Energy bounds for the spin-½ transverse-field Ising chain with silver-mean bonds

An infinite chain has spins Sₙ of length ½ (ħ = 1). A bond of type A adds −0.5 SˣₙSˣₙ₊₁ to H, and one of type B adds −SˣₙSˣₙ₊₁. Each site adds −0.75 Sᶻₙ. The letters are those of the infinite word that A → AAB, B → A generates. Bound the ground-state energy per site, e.

Bounds are rounded outwards (lower ones down, upper ones up). Gaps come from the printed bounds.

The word begins AABAABAAABAABAAABAABAABA. The letter counts transform by [[2, 1], [1, 0]], with leading eigenvalue 1 + √2, so A and B have frequencies √2/2 and (2 − √2)/2. Counting longer words in the substituted ones gives theirs likewise. Share each term equally among the windows of three spins that hold it. H is the sum of the windows' operators, so e is at least the mean of their lowest levels.

bonds | frequency | operator | lowest level
AA | −1 + √2 | −0.25 Sˣ₁Sˣ₂ − 0.25 Sˣ₂Sˣ₃ − 0.25 Sᶻ₁ − 0.25 Sᶻ₂ − 0.25 Sᶻ₃ | −0.3906
AB | (2 − √2)/2 | −0.25 Sˣ₁Sˣ₂ − 0.5 Sˣ₂Sˣ₃ − 0.25 Sᶻ₁ − 0.25 Sᶻ₂ − 0.25 Sᶻ₃ | −0.4130
BA | (2 − √2)/2 | −0.5 Sˣ₁Sˣ₂ − 0.25 Sˣ₂Sˣ₃ − 0.25 Sᶻ₁ − 0.25 Sᶻ₂ − 0.25 Sᶻ₃ | −0.4130

So e ≥ −0.4038.

On four spins equal shares give −0.4009. Shares may depend on the word, if they still add up along the chain. These optimized and rounded ones do better:

bonds | frequency | operator | lowest level
AAA | (−4 + 3√2)/2 | −0.12 Sˣ₁Sˣ₂ − 0.26 Sˣ₂Sˣ₃ − 0.12 Sˣ₃Sˣ₄ − 0.38 Sᶻ₂ − 0.36 Sᶻ₃ − 0.01 Sᶻ₄ | −0.3859
AAB | (2 − √2)/2 | −0.12 Sˣ₁Sˣ₂ − 0.24 Sˣ₂Sˣ₃ − 0.22 Sˣ₃Sˣ₄ − 0.36 Sᶻ₂ − 0.28 Sᶻ₃ − 0.03 Sᶻ₄ | −0.3534
ABA | (2 − √2)/2 | −0.14 Sˣ₁Sˣ₂ − 0.56 Sˣ₂Sˣ₃ − 0.14 Sˣ₃Sˣ₄ − 0.02 Sᶻ₁ − 0.42 Sᶻ₂ − 0.42 Sᶻ₃ − 0.03 Sᶻ₄ | −0.4742
BAA | (2 − √2)/2 | −0.22 Sˣ₁Sˣ₂ − 0.24 Sˣ₂Sˣ₃ − 0.12 Sˣ₃Sˣ₄ − 0.04 Sᶻ₁ − 0.3 Sᶻ₂ − 0.34 Sᶻ₃ − 0.01 Sᶻ₄ | −0.3625

So e ≥ −0.3954.

From above, cut the chain into blocks in symmetrized ground states, so that cut bonds average to zero. For example, open blocks have ground energies −0.760 for A, −0.791 for B, −1.531 for AAA, −1.562 for AAB and −1.562 for ABA. Optimized cuts give e ≤ −0.3881 for blocks of up to 2 spins, −0.3913 for 4, −0.3926 for 6, −0.3930 for 8, −0.3934 for 10, −0.3936 for 12 and −0.39378 for 14. With up to six, the main blocks are ABAAB (26% of the spins), BAABA (26%) and BAAAB (17%). After 8 substitutions A and B become blocks of 1393 and 577 spins that tile the chain with the frequencies of A and B. On them, matrix-product states of bond dimension 16 have energies of at most −549.6478 and −227.6347, so the mean energy over the mean length gives e ≤ −0.394569.

In the optimized lower bounds below, each window may pass to the next any operator on their common spins, which can beat the shares printed above. A gap is the distance to −0.394569, as a fraction of |e| ≈ 0.394569.

spins | words | equal shares | gap | optimized | gap | time
3 | 3 | −0.4038 | 2.3% | −0.3977 | 0.79% | 0.08 s
4 | 4 | −0.4009 | 1.6% | −0.39530 | 0.19% | 0.1 s
5 | 5 | −0.3993 | 1.2% | −0.39476 | 0.048% | 0.2 s
6 | 6 | −0.3984 | 0.97% | −0.394646 | 0.020% | 1 s

Hence −0.394646 ≤ e ≤ −0.394569. The lower bound comes from the optimized windows of six spins in this table, by a separate certificate that is not printed.